Lowest level of a quantum-well structure with 350 meV barriers

In this cross-section the outer rectangles reach to infinity. The inner columns are 8, 3 and 8 nm wide, and the inner rows, from the top, 5, 8 and 3 nm high.

  1    2    3    4    5
  6   [7]  [8]  [9] [10]
 11  [12] [13] [14]  15
 16  [17] [18]  19   20
 21   22  [23]  24   25

Brackets mark the well material, with V = 0 and effective mass m = 0.067. Elsewhere V = 350 meV and m = 0.1. Bound the lowest level E of −∇·c∇ + V in the plane, where c = (38.1/m) meV·nm², and its binding energy below the continuum of the quantum wells. Where is the coarse lower bound's slack?

Bounds, including those on the binding energy, are rounded outwards (lower ones down, upper ones up). Gaps and binding energies come from the printed bounds.

In meV and nm, c = 568.7 in the well and 381.0 outside. Motion along any one column or row costs at least that line's one-dimensional lowest level ε.

line | well widths | ε ≥
column 1, 6, 11, 16, 21 | no well | 350
column 2, 7, 12, 17, 22 | 16 nm | 15.3
column 3, 8, 13, 18, 23 | unbounded | 0
column 4, 9, 14, 19, 24 | 13 nm | 21.6
column 5, 10, 15, 20, 25 | 5 nm | 84.8
row 1, 2, 3, 4, 5 | no well | 350
row 6, 7, 8, 9, 10 | unbounded | 0
row 11, 12, 13, 14, 15 | 19 nm | 11.4
row 16, 17, 18, 19, 20 | 11 nm | 28.1
row 21, 22, 23, 24, 25 | 3 nm | 147.6

The outermost lines put the continuum's edge between 84.8896 and 84.8897. With ε as the potential along the other axis, and the smaller c throughout, the adiabatic bound is E ≥ 20.5 by columns and 20.5 by rows. Hard walls around a 19×13 nm rectangle give E ≤ 568.7×530π²/61009 ≤ 48.8, already a bound state.

Hersch's method gives each shared border its own number p, and adds p∫ψ² over that border to the energy on one side and −p∫ψ² on the other, which changes nothing in total. Each rectangle then separates into intervals with these Robin coefficients at their ends (c∂ψ/∂n + pψ = 0), and E is at least the lowest rectangle's level. The table gives each interval's two coefficients and its ground state, with rounded constants and coordinates measured within the rectangle, and adds up the exact levels, each rounded down.

rectangle | x ends: ground state | y ends: ground state | level ≥
1 | (open, −248): exp(0.651x) | (−247, open): exp(−0.648y) | 350 − 161.5 − 160.2 = 28.3
2 | (248, −12): sin(0.142x + 0.22) | (−354, open): exp(−0.929y) | 350 + 7.7 − 329.0 = 28.7
3 | (12, 11): cos(0.141x − 0.22) | (−354, open): exp(−0.929y) | 350 + 7.5 − 329.0 = 28.5
4 | (−11, 69): sin(0.0985(8−x) + 0.50) | (−352, open): exp(−0.924y) | 350 + 3.6 − 325.3 = 28.3
5 | (−69, open): exp(−0.181x) | (−343, open): exp(−0.900y) | 350 − 12.5 − 308.8 = 28.7
6 | (open, −355): exp(0.932x) | (−33, 247): sin(0.168(5−y) + 0.25) | 350 − 330.8 + 10.7 = 29.9
7 | (355, −16): sin(0.144x + 0.23) | (−46, 354): sin(0.172(5−y) + 0.27) | 11.7 + 16.8 = 28.5
8 | (16, 16): cos(0.136x − 0.20) | (−43, 354): sin(0.178(5−y) + 0.28) | 10.5 + 18.0 = 28.5
9 | (−16, 143): sin(0.113(8−x) + 0.42) | (−34, 352): sin(0.194(5−y) + 0.30) | 7.2 + 21.3 = 28.5
10 | (−143, open): exp(−0.251x) | (138, 343): sin(0.337(5−y) + 0.51) | −36.0 + 64.6 = 28.6
11 | (open, −355): exp(0.932x) | (64, 33): cos(0.162y − 0.80) | 350 − 330.8 + 9.9 = 29.1
12 | (355, −8): sin(0.155x + 0.24) | (100, 46): cos(0.162y − 0.83) | 13.6 + 14.8 = 28.4
13 | (8, 30): cos(0.147x − 0.096) | (129, 43): cos(0.169y − 0.93) | 12.2 + 16.2 = 28.4
14 | (−30, 321): sin(0.118(8−x) + 0.21) | (296, 34): sin(0.191y + 0.35) | 7.9 + 20.6 = 28.5
15 | (−321, open): exp(−0.843x) | (279, −138): sinh(0.361y + 0.54) | 350 − 270.5 − 49.8 = 29.7
16 | (open, −359): exp(0.942x) | (309, −64): sin(0.217y + 0.26) | 350 − 338.3 + 17.9 = 29.6
17 | (359, −2): sin(0.162x + 0.25) | (335, −100): sin(0.155y + 0.26) | 14.9 + 13.6 = 28.5
18 | (2, 182): cos(0.285x − 0.012) | (214, −129): sinh(0.176y + 0.51) | 46.2 − 17.7 = 28.5
19 | (−182, 212): sinh(0.478(8−x) + 1.3) | (91, −296): cosh(0.784y + 0.31) | 350 − 87.0 − 234.5 = 28.5
20 | (−212, open): exp(−0.556x) | (349, −279): sinh(0.730y + 1.1) | 350 − 118.0 − 203.2 = 28.8
21 | (open, −163): exp(0.428x) | (open, −309): exp(0.811y) | 350 − 69.8 − 250.7 = 29.5
22 | (163, −100): sinh(0.260x + 0.71) | (open, −335): exp(0.879y) | 350 − 25.9 − 294.6 = 29.5
23 | (100, 337): cos(0.438x − 0.38) | (open, −214): exp(0.376y) | 109.3 − 80.6 = 28.7
24 | (−337, 19): cosh(0.885(8−x) + 0.056) | (open, −91): exp(0.239y) | 350 − 298.1 − 21.8 = 30.1
25 | (−19, open): exp(−0.0499x) | (open, −349): exp(0.916y) | 350 − 1.0 − 319.7 = 29.3

Hence E ≥ 28.3, set by rectangles 1 and 4. Subdividing tightens this. Each row below uses the optimal p on its grid for the lower bound, and Rayleigh–Ritz with piecewise biquadratic functions for the upper one. Those end in exponential tails.

parts per inner side | per open side | numbers p | lower | upper | gap/binding | time
1 | 1 | 40 | 28.53 | 29.71 | 2.1% | 8 ms
2 | 2 | 180 | 28.81 | 29.10 | 0.52% | 20 ms
4 | 4 | 760 | 28.940 | 29.015 | 0.13% | 60 ms
8 | 8 | 3120 | 28.983 | 29.002 | 0.034% | 0.3 s
16 | 17 | 13284 | 28.9958 | 29.0004 | 0.0082% | 2.3 s

It binds by 55.8892 to 55.8939 meV (the table divides by the first), where the adiabatic bound allows 64.4 and the certificate 56.6.

With undivided rectangles, the best p makes all 25 levels equal, and their Lagrange multipliers act as probabilities. On the best trial state the 25 inequalities have a total slack of 29.0004 − 28.53 ≈ 0.47. The shares, uncertified, are:

rectangle | multiplier | trial probability | slack
12 | 28.2% | 28.7% | 4.0%
14 | 21.9% | 21.6% | 19.9%
13 | 18.4% | 18.4% | 13.1%
9 | 9.8% | 9.4% | 8.7%
7 | 8.6% | 9.2% | 0.1%
8 | 6.2% | 6.5% | 0.1%
17 | 3.0% | 2.8% | 0.8%
18 | 1.5% | 1.3% | 4.9%
10 | 0.7% | 0.4% | 4.7%
19 | 0.3% | 0.3% | 23.6%
15 | 0.2% | 0.2% | 12.0%
23 | 0.2% | 0.2% | 1.8%
22 | 0.2% | 0.2% | 5.0%
24 | <0.1% | <0.1% | 0.9%
the other eleven together | 0.8% | 0.8% | 0.4%